Four estimates tested against bounds for hard-core bosons on a sawtooth ring of four triangles

The bonds ⟨ij⟩ are 1–2, 1–3, 1–7, 1–8, 2–3, 3–4, 3–5, 4–5, 5–6, 5–7, 6–7, 7–8. N bosons, at most one to a site, have H = Σ [V nᵢnⱼ − t(bᵢ†bⱼ + bⱼ†bᵢ)]. On which side of the lowest eigenvalue E₀ do the usual estimates from three moments of a state φ fall?
  (a) N = 3; t = 1 on 1–3, 1–7, 3–5, 5–7 and 3 elsewhere; V = 1; φ is built from a configuration of lowest energy
  (b) N = 3; t = 3; V = −2; φ is built from a configuration of lowest energy

Bounds are rounded outwards (lower ones down, upper ones up), while estimates and Ritz values are rounded to the nearest. Percentages come from the rounded numbers as printed.

(a) No off-diagonal element is positive, so by Perron–Frobenius some ground state is nonnegative and has every symmetry. Up to the site permutations (1 3 5 7)(2 4 6 8) and (1 3)(4 8)(5 7), the amplitudes (with their weights) are ψ₁ on 11100000 (4), ψ₂ on 11010000 (8), ψ₃ on 11001000 (8), ψ₄ on 11000100 (8), ψ₅ on 11000010 (8), ψ₆ on 11000001 (4), ψ₇ on 10101000 (4), ψ₈ on 10100100 (4), ψ₉ on 10010100 (4), ψ₁₀ on 01010100 (4). The weight w counts the configurations that share an amplitude. H is symmetric for the squared norm Σ wψ², and ⟨H⟩ = Σ wψ(Hψ)/Σ wψ². On the amplitudes, H acts as
  (Hψ)₁ = 3ψ₁ − 6ψ₂ − 2ψ₃
  (Hψ)₂ = −3ψ₁ + ψ₂ − 3ψ₃ − 3ψ₅ − ψ₆ − ψ₉ − 3ψ₁₀
  (Hψ)₃ = −ψ₁ − 3ψ₂ + ψ₃ − 3ψ₄ − 2ψ₅ − 3ψ₇ − ψ₈ − 3ψ₉
  (Hψ)₄ = −3ψ₃ − ψ₄ − 3ψ₅ − 3ψ₈ − 3ψ₁₀
  (Hψ)₅ = −3ψ₂ − 2ψ₃ − 3ψ₄ + 2ψ₅ − 3ψ₆ − 3ψ₇
  (Hψ)₆ = −2ψ₂ − 6ψ₅ + 2ψ₆
  (Hψ)₇ = −6ψ₃ − 6ψ₅ − 6ψ₈
  (Hψ)₈ = −2ψ₃ − 6ψ₄ − 6ψ₇ + ψ₈ − 6ψ₉
  (Hψ)₉ = −2ψ₂ − 6ψ₃ − 6ψ₈ − 6ψ₁₀
  (Hψ)₁₀ = −6ψ₂ − 6ψ₄ − 6ψ₉

φ = (0, 0, 0, 0, 0, 0, 0, 0, 1, 0) has Hφ = (0, −1, −3, 0, 0, 0, 0, −6, 0, −6) and H²φ = (12, 26, 6, 45, 9, 2, 54, 0, 92, 6). Its means of H, H² and H³ are 0/4, 368/4, −496/4, so its energy is η = 0, with variance σ² = 92 and third central moment κ = −124. In the span of φ and Hφ, the Ritz values are η + y ± √(y² + σ²) with y = κ/(2σ²), here −31/46 ± √(961/2116 + 92) ≈ −10.289, 8.941, and φ's squared overlap with the lower state is p = [1 + y/√(y² + σ²)]/2 ≈ 0.465.

For any positive ψ, the lowest level is a weighted average of the entry-by-entry ratios Hψ/ψ, as the overlap of ψ with that nonnegative ground state shows. So the least ratio is a lower bound (Barta), while ⟨H⟩ is an upper bound. ψ = (13, 26, 36, 33, 24, 12, 44, 53, 56, 45) gives Hψ = (−189, −396, −555, −507, −369, −172, −678, −817, −856, −690), with ratios of about −14.54, −15.23, −15.42, −15.36, −15.375, −14.33, −15.41, −15.42, −15.29, −15.33. The least gives E₀ ≥ −185/12 ≥ −15.4167, and ⟨H⟩ = (−9828 − 82368 − 159840 − 133848 − 70848 − 8256 − 119328 − 173204 − 191744 − 124200)/(676 + 5408 + 10368 + 8712 + 4608 + 576 + 7744 + 11236 + 12544 + 8100) ≤ −15.3413.

Hence −15.4167 ≤ E₀ ≤ −15.3413, a gap of 0.49% of the trial energy's depth below the best unsymmetrized configuration (at 0). Numerically (uncertified) E₀ ≈ −15.3426, so the lower bound has 98% of the slack.

Set against that enclosure, the estimates from φ (with the Ritz values and p unrounded) are
  Weinstein, η − σ: −9.592, above E₀
  Temple, η − σ²/(β − η) with the upper Ritz value for β: −10.289, above E₀
  Davidson, which multiplies the lower Ritz value's gain on η by 2 − p: −15.794, below E₀
  connected moments, η − σ⁴/κ: 68.258, above E₀
Temple's formula has returned the lower Ritz value, an upper bound: it needs a β that is at most the second level. Weinstein's interval η ± σ always holds some level, but here not the lowest.

(b) Now
  (Hψ)₁ = −6ψ₁ − 6ψ₂ − 6ψ₃
  (Hψ)₂ = −3ψ₁ − 2ψ₂ − 3ψ₃ − 3ψ₅ − 3ψ₆ − 3ψ₉ − 3ψ₁₀
  (Hψ)₃ = −3ψ₁ − 3ψ₂ − 2ψ₃ − 3ψ₄ − 6ψ₅ − 3ψ₇ − 3ψ₈ − 3ψ₉
  (Hψ)₄ = −3ψ₃ − 8ψ₄ − 3ψ₅ − 3ψ₈ − 3ψ₁₀
  (Hψ)₅ = −3ψ₂ − 6ψ₃ − 3ψ₄ − 4ψ₅ − 3ψ₆ − 3ψ₇
  (Hψ)₆ = −6ψ₂ − 6ψ₅ − 4ψ₆
  (Hψ)₇ = −6ψ₃ − 6ψ₅ − 10ψ₇ − 6ψ₈
  (Hψ)₈ = −6ψ₃ − 6ψ₄ − 6ψ₇ − 2ψ₈ − 6ψ₉
  (Hψ)₉ = −6ψ₂ − 6ψ₃ − 6ψ₈ − 6ψ₁₀
  (Hψ)₁₀ = −6ψ₂ − 6ψ₄ − 6ψ₉

φ = (1, 0, 0, 0, 0, 0, 0, 0, 0, 0) has Hφ = (−6, −3, −3, 0, 0, 0, 0, 0, 0, 0) and H²φ = (72, 33, 33, 9, 27, 18, 18, 18, 36, 18). Its means of H, H² and H³ are −24/4, 288/4, −3312/4, so η = −6, with σ² = 36 and κ = 36. The Ritz values are −11/2 ± √(1/4 + 36) ≈ −11.521, 0.521, and p ≈ 0.542.

ψ = (21, 22, 35, 25, 29, 17, 48, 40, 31, 21) gives Hψ = (−468, −506, −805, −575, −662, −374, −1104, −914, −708, −468), with ratios of about −22.29, −23, −23, −23, −22.83, −22, −23, −22.85, −22.84, −22.29. The least gives E₀ ≥ −23, and ⟨H⟩ = (−39312 − 89056 − 225400 − 115000 − 153584 − 25432 − 211968 − 146240 − 87792 − 39312)/(1764 + 3872 + 9800 + 5000 + 6728 + 1156 + 9216 + 6400 + 3844 + 1764) ≤ −22.8704.

Hence −23 ≤ E₀ ≤ −22.8704, a gap of 0.77% of the trial energy's depth below the best unsymmetrized configuration (at −6). Numerically E₀ ≈ −22.8733, so the lower bound has 98% of the slack.

Set against that enclosure, the estimates from φ (with the Ritz values and p unrounded) are
  Weinstein: −12.000, above E₀
  Temple: −11.521, above E₀
  Davidson: −14.052, above E₀
  connected moments: −42.000, below E₀